Weighted clusters for the spin-1/2 XY model on a partly diamond-decorated trellis lattice, J = (−1, −1, −1, −0.5), Δ = 0

Spins 1/2 sit on the infinite trellis lattice with each bond of one kind replaced by a bonded pair of sites, each joined to both its ends. Its 2D cell has six sites (A1, A2, B1 to B4), and A1(1,0) is A1 shifted by (1,0) cells. Each cell's 13 bonds form four symmetry classes:
class 1, J₁ = −1: A1–A1(1,0), A2–A2(1,0) (original bonds, making chains)
class 2, J₂ = −1: A1–B1, A1–B2, A1–B3, A1–B4, A2–B1(−1,0), A2–B2, A2–B3(−1,0), A2–B4 (making one-dimensional strands)
class 3, J₃ = −1: B1–B3, B2–B4 (making dimers)
class 4, J₄ = −0.5: A1–A2(0,1) (original bonds, making dimers)
H = Σ J (SˣᵢSˣⱼ + SʸᵢSʸⱼ + Δ SᶻᵢSᶻⱼ) counts each bond once, with Δ = 0 and ħ = 1. Bound the ground-state energy per site, e.

Bounds are rounded outwards (lower ones down, upper ones up). Unless stated otherwise, gaps and percentages come from the printed numbers.

Let t₁, t₂, t₃, t₄ be the means of ⟨SˣSˣ + SʸSʸ⟩ over each class and z₁, z₂, z₃, z₄ those of ⟨SᶻSᶻ⟩ over each class. Then e = −(1/3)t₁ − (4/3)t₂ − (1/3)t₃ − (1/12)t₄. One bond splits by its total Sᶻ, with levels −0.5, 0.5, 0 in classes 1, 2 and 3; −0.25, 0.25, 0 in class 4. Term by term, e ≥ −2 × 0.5 − (1/6) × 0.25 > −1.0417.

Any state bounds e from above. These repeat a unit along the given cell vectors, perhaps with commuting or disjoint gates on top, so that interval arithmetic can evaluate them on the infinite lattice.
optimized unit | repeated by | e ≤
six unentangled spins | (1,0) (0,1) | −0.5208
six spins with 13 commuting gates exp(−iθSᶻSᶻ), one a bond, in local axes | (1,0) (0,1) | −0.5643
one 12-site cluster | (2,0) (1,−1) | −0.5619
one 12-site cluster joined by two 4-site gates | (2,0) (1,−1) | −0.5680

For Anderson's cluster bound, spread one cell's total couplings, −2 for t₁, −8 for t₂, −2 for t₃, −0.5 for t₄, 0 for z₁, 0 for z₂, 0 for z₃ and 0 for z₄, over the matching terms in a cluster, to make an operator W. Averaged over its symmetry copies, ⟨W⟩ = 6e in the ground state, so e ≥ λ/6 for its lowest eigenvalue λ. The weights can be tuned, and other terms added with weights that cancel over equivalent places, since neither changes that average. These are five of 38 clusters tried with tuned weights, each the best trade-off of bound and simplicity in its size range, except IV, picked as a weaker contrast:
I, A1 with six of its seven neighbours: A1, B1, B3, A2(0,1), A1(−1,0), B2, B4
II, A1 with its seven neighbours and one further site: A1, B1, B3, A2(0,1), A1(−1,0), B2, B4, A1(1,0), A2
III, A1 with its seven neighbours and four further sites: A1, A2(0,1), A1(1,0), A1(−1,0), B1, B2, B3, B4, A2, A2(1,0), A2(−1,0), A2(2,0)
IV, a square with eight of its 20 neighbours: A1, A1(1,0), A2(1,1), A2(0,1), B1, B3, B1(0,1), B2(1,0), B2(0,1), B3(0,1), B4(1,0), B4(0,1)
V, A1 with its seven neighbours and six further sites: A1, A2(0,1), A1(1,0), A1(−1,0), B1, B2, B3, B4, A2, A2(1,0), B1(−1,0), B2(1,0), B3(−1,0), B4(1,0)

The table has certified lower bounds on e, with the number of free weights in brackets. The gap is from a row's best bound to the best trial state's energy, relative to that energy's magnitude, 0.5680.
cluster | sites | bonds by class | equal weights | tuned weights | added pair terms | added four-site terms | gap | seconds
I | 7 | 1+4+2+1 | −0.6186 | −0.6186 (4) | −0.6186 (6) | −0.6186 (40) | 8.9% | 0.2
II | 9 | 2+6+2+1 | −0.6126 | −0.5996 (8) | −0.5975 (20) | not run | 5.2% | 0.3
III | 12 | 5+8+2+1 | −0.6039 | −0.5948 (6) | −0.5906 (18) | not run | 4.0% | 1
IV | 12 | 2+8+4+2 | −0.6425 | none free | none free | not run | 13% | 0.2
V | 14 | 3+16+4+1 | −0.5967 | −0.5897 (10) | −0.5875 (22) | not run | 3.4% | 4
On V, tuned weights close 24% of the gap from −0.5967 and added pair terms 7.7%. The 9 sites of II beat the 12 of IV by 0.045.

Number the sites of V from 1 to 14. Each row's terms share its weight evenly.
for | terms | equal weight | mean in a ground state of that W | tuned weight
t₁ | 1–3, 1–4 | −4/3 | 0.262 | −1.1
t₁ | 9–10 | −2/3 | 0.258 | −0.9
t₂ | 1–5, 1–6, 1–7, 1–8 | −2 | 0.265 | −4.3
t₂ | 3–12, 3–14, 4–11, 4–13 | −2 | 0.308 | 0.3
t₂ | 5–10, 6–9, 7–10, 8–9 | −2 | 0.280 | −2.8
t₂ | 9–11, 9–13, 10–12, 10–14 | −2 | 0.278 | −1.2
t₃ | 5–7, 6–8 | −1 | 0.330 | −1.4
t₃ | 11–13, 12–14 | −1 | 0.320 | −0.6
t₄ | 1–2 | −0.5 | 0.292 | −0.5
z₁ | 1–3, 1–4 | 0 | −0.037 | 0.4
z₁ | 9–10 | 0 | −0.038 | −0.4
z₂ | 1–5, 1–6, 1–7, 1–8 | 0 | −0.029 | −0.2
z₂ | 3–12, 3–14, 4–11, 4–13 | 0 | −0.062 | 0.7
z₂ | 5–10, 6–9, 7–10, 8–9 | 0 | −0.041 | −0.7
z₂ | 9–11, 9–13, 10–12, 10–14 | 0 | −0.043 | 0.2
z₃ | 5–7, 6–8 | 0 | −0.080 | 0.4
z₃ | 11–13, 12–14 | 0 | −0.070 | −0.4
z₄ | 1–2 | 0 | −0.045 | 0
Equal weights let t₂ be 0.265 on 1–5 but 0.308 on the equivalent 3–12. Tuning gives these two terms the weights −1.1 and 0.075, and both means become 0.276 in a mixture of the tuned W's lowest states. For total Sᶻ = 0, 1, 2, 3, 4, W's lowest levels are −3.5380, −3.5058, −3.4037, −3.2150, −2.9026, and no other sector goes below the least of them. With these rounded weights, interval Cholesky factorization proves W ≥ −3.5380, so e ≥ −0.5897.

That optimum still tells apart operators that the lattice makes equivalent. Added terms equalize the sets (a), (b) and (c) in turn, each the best of up to four tried, using five of the twelve further free weights.
set | added terms | mean just before its turn | weight
(a) | SˣSˣ + SʸSʸ on 1–11, 1–12, 1–13, 1–14 | 0.220 | −1.8
(a) | SˣSˣ + SʸSʸ on 3–5, 3–7, 4–6, 4–8 | 0.246 | 1.1
(a) | SˣSˣ + SʸSʸ on 5–9, 6–10, 7–9, 8–10 | 0.238 | 0.7
(b) | Sᶻ₁Sᶻ₁₁, Sᶻ₁Sᶻ₁₂, Sᶻ₁Sᶻ₁₃, Sᶻ₁Sᶻ₁₄ | −0.005 | −1.2
(b) | Sᶻ₃Sᶻ₅, Sᶻ₃Sᶻ₇, Sᶻ₄Sᶻ₆, Sᶻ₄Sᶻ₈ | −0.003 | 1.1
(b) | Sᶻ₅Sᶻ₉, Sᶻ₇Sᶻ₉, Sᶻ₆Sᶻ₁₀, Sᶻ₈Sᶻ₁₀ | −0.005 | 0.1
(c) | Sᶻ₁Sᶻ₉, Sᶻ₁Sᶻ₁₀ | −0.005 | −0.2
(c) | Sᶻ₃Sᶻ₁₀, Sᶻ₄Sᶻ₉ | 0.0004 | 0.2
The 18 earlier weights are now −1.4, −0.6, −5.3, 0.1, −3, 0.2, −1.2, −0.8, −0.5, 0.3, −0.3, 0.3, 0.5, −2.3, 1.5, 0.2, −0.2, 0. With this rounding, W ≥ −3.5265, so e ≥ −0.5878, a gain of 0.0019. With unrounded weights, the three steps bring 85%, 8% and 7% of the gain. The table's −0.5875 comes from a separate certificate, with all 22 free weights tuned to seven decimals.

The best lower bound is the table's entry for V with added pair terms, whose certificate isn't printed. So −0.5875 ≤ e ≤ −0.5680, which is 0.0472 to 0.0667 below the unentangled state's −0.5208. Quantum Monte Carlo on 864 sites at temperature 1/40 gives an uncertified −0.5714 ± 0.0002, 83% of the way from the lower bound to the upper.
uncertified mean | optimum of cluster V | best trial state | difference × coefficient in e
t₁ | 0.2609 | 0.2421 | 0.0063
t₂ | 0.2772 | 0.2720 | 0.0069
t₃ | 0.3282 | 0.3216 | 0.0022
t₄ | 0.2580 | 0.2107 | 0.0039
z₁ | −0.0267 | −0.0215 | 0.0000
z₂ | −0.0373 | −0.0339 | 0.0000
z₃ | −0.0782 | −0.0716 | 0.0000
z₄ | −0.0158 | 0.0000 | 0.0000
The last column adds up to 0.0193, which differs from cluster V's gap of 0.0195 owing to rounding.

Retuning cluster III, without added terms, at other values of Δ gives these bounds, beside some of its uncertified means:
Δ | e ≥ | z₁ | z₂ | z₃ | z₄
−0.6 | −0.6542 | −0.03 | −0.05 | −0.09 | −0.01
−0.4 | −0.6336 | −0.03 | −0.05 | −0.08 | −0.01
−0.2 | −0.6137 | −0.03 | −0.04 | −0.08 | −0.01
0.2 | −0.5769 | −0.03 | −0.04 | −0.07 | −0.02
0.4 | −0.5602 | −0.03 | −0.04 | −0.06 | −0.02
0.8 | −0.5318 | −0.02 | −0.03 | −0.04 | −0.02
Used as a trial state at another Δ, the original ground state has energy e + (−(1/3)z₁ − (4/3)z₂ − (1/3)z₃ − (1/12)z₄)(Δ), which can't be below that row's bound. Since e ≤ −0.5680, Δ = 0.8 gives (1/3)z₁ + (4/3)z₂ + (1/3)z₃ + (1/12)z₄ ≤ (−0.5318 + 0.5680)/(−0.8) ≤ −0.045 and Δ = −0.6 gives (1/3)z₁ + (4/3)z₂ + (1/3)z₃ + (1/12)z₄ ≥ (−0.6542 + 0.5680)/0.6 ≥ −0.144.